Is there a complete gap above band 1 of a rectangular lattice with plane group pm?

An atom in the infinite continuum has H = −∇² + V with

V = 0.8 cos x − 0.6 cos y − 0.6 cos x cos y − 0.8 cos x sin y.

The coordinates are the phases bᵢ·r of the cell's reciprocal basis, so ∇² = ∂x² + 1.5∂y², with energies in units of ħ²b₁²/2m. Reciprocal vectors G = (h, j) have integer entries, and |G|² = h² + 1.5j². Bound Δ = min E₂(k) − max E₁(k), over the whole Brillouin zone of the primitive cell.

Bounds are rounded outwards (lower ones down, upper ones up), and squared distances are rounded up. Percentages and bounds on Δ come from the printed numbers, unless marked “before rounding” or “by slope”.

Term by term V ≥ −(0.8×1 + 0.6×1 + 0.6×1 + 0.8×1) = −2.8, and subdividing the cell proves V ≥ v = −1.61. Treated as separate oscillators (uncertified), the wells give Δ ≈ 0.60.

well at (in units of π) | per primitive cell | V | curvatures κ | quanta √(2κ) | lowest level
(1, 3/2) | 1 | −1.60 | 1.20, 1.60 | 1.55, 1.79 | 0.07
(0, 0.19) | 1 | −0.64 | 0.143, 2.16 | 0.535, 2.08 | 0.67

Symmetry and time reversal leave 1/4 of the zone, a quadrilateral with corners Γ = (0, 0), X = (1/2, 0), Y = (0, 1/2) and S = (1/2, 1/2), where |k|² ≤ 5/8. Plane waves up to a cutoff give upper bounds. On the rest H(k) ≥ d(G) = (|G| − |k|max)² − 1.61. If every d exceeds 0.8, subtracting Σ V|G⟩⟨G|V/(d − 0.8) over them (Schur) gives a lower matrix, whose levels below 0.8 are lower bounds at every k. Where a coarse search puts the edges, the two matrices give:

G² up to | waves | least d | E₁ at S | E₂ at Y
4 | 11 | (√5.5 − 0.791)² − 1.61 ≈ 0.81 | [−56.422, −0.119] | [−55.216, 0.284]
9 | 23 | (√10 − 0.791)² − 1.61 ≈ 4.0 | [−0.1672, −0.1603] | [0.2509, 0.2529]
17.5 | 51 | (√22 − 0.791)² − 1.61 ≈ 13.6 | [−0.164068, −0.164063] | [0.251964, 0.251966]

With 51 waves, the symmetry points and corners show that Δ ≤ 0.252 + 0.165 = 0.417:

k | levels for V = 0 | E₁ | E₂
Γ | 0, 1 (×2) | [−0.388, −0.387] | [0.714, 0.715]
X | 1/4 (×2) | [−0.334, −0.333] | [0.318, 0.319]
Y | 3/8 (×2) | [−0.210, −0.209] | [0.251, 0.252]
S | 5/8 (×4) | [−0.165, −0.164] | [0.380, 0.381]

In between, use that H(k) − |k|² is affine in k. Cut the domain into six cells and freeze the lowest state of each centre. Its energy is at least E₁ and convex in k, so the corners prove E₁ ≤ −0.079:

corners | top Ritz value there
Γ, Y, (1/4, 1/4) | −0.349, −0.091, −0.275
Γ, X, (1/4, 1/4) | −0.339, −0.256, −0.280
(1/4, 1/4), Y, (1/4, 1/2) | −0.228, −0.164, −0.155
(1/4, 1/4), (1/4, 1/2), S | −0.223, −0.154, −0.100
(1/4, 1/4), X, (1/2, 1/4) | −0.253, −0.310, −0.250
(1/4, 1/4), (1/2, 1/4), S | −0.247, −0.245, −0.079

For E₂, cut the domain afresh, and in each cell add to the lower matrix a large multiple of the projector on the centre's lowest state. That has rank one, so the least eigenvalue μ is still at most E₂. For any point c, μ − |k − c|² is concave in k, so its least value at the corners bounds the whole cell. With rounded entries this gives E₂ ≥ 0.190:

corners | μ there | c | squared distance to c | least difference
Γ, (0, 1/4), (1/4, 1/4) | 0.711, 0.491, 0.437 | (0.23, 0.25) | 0.147, 0.053, 0.001 | 0.436
Γ, X, (1/4, 1/4) | 0.707, 0.252, 0.445 | X | 0.250, 0, 0.157 | 0.252
(0, 1/4), Y, (1/8, 3/8) | 0.473, 0.205, 0.333 | Y | 0.094, 0, 0.040 | 0.205
(0, 1/4), (1/8, 3/8), (1/4, 1/4) | 0.492, 0.325, 0.443 | (1/8, 3/8) | 0.040, 0, 0.040 | 0.325
(1/4, 1/4), Y, S | 0.424, 0.227, 0.334 | (0.14, 0.5) | 0.106, 0.020, 0.130 | 0.204
(1/4, 1/4), X, S | 0.426, 0.308, 0.263 | (0.5, 0.28) | 0.064, 0.118, 0.073 | 0.190

Conversely, E₁ ≥ −0.1640673 at S and E₂ ≤ 0.2519651 at Y, so Δ ≤ 0.4160324. The slack is the distance to that, as a share of its size. Now bisect the worst cell repeatedly, each half keeping its parent's bound if that is better. Here the corner values and distances aren't rounded. For comparison, the last column uses only that √(E + 1.61) has slope at most 1 in k, with at least as many cells.

cells | max E₁ ≤ | min E₂ ≥ | Δ ≥ | slack | time | Δ ≥, by slope
2 + 2 | 0.029 | 0.156 | 0.127 | 69% | 15 ms | −1.626
6 + 6 | −0.079 | 0.190 | 0.269 | 35% | 62 ms | −0.835
24 + 24 | −0.1599 | 0.2514 | 0.4113 | 1.1% | 0.3 s | −0.108
100 + 100 | −0.1640635 | 0.2519642 | 0.4160277 | 0.0011% | 1.2 s | 0.242

So 0.4160277 ≤ Δ ≤ 0.4160324, and the gap is complete. Before rounding, the cutoff's uncertainty in the two levels behind the upper bound makes up nearly all of this interval. Discarding the cells whose bounds rule them out puts the maximum within 0.032 of S and the minimum within 0.004 of Y, up to symmetry, so the gap is indirect. The oscillator estimate is about 1.4 times the gap.

The same proof at other depths gives:

V scaled by | max E₁ | min E₂ | Δ
0.25 | [0.452, 0.453] | [0.324, 0.325] | [−0.129, −0.127]
0.5 | [0.261, 0.262] | [0.353, 0.354] | [0.091, 0.093]
0.75 | [0.055, 0.056] | [0.323, 0.324] | [0.267, 0.269]
1 | [−0.1640673, −0.1640635] | [0.2519642, 0.2519651] | [0.4160277, 0.4160324]

The gap opens between 0.25 and 0.5 times this depth.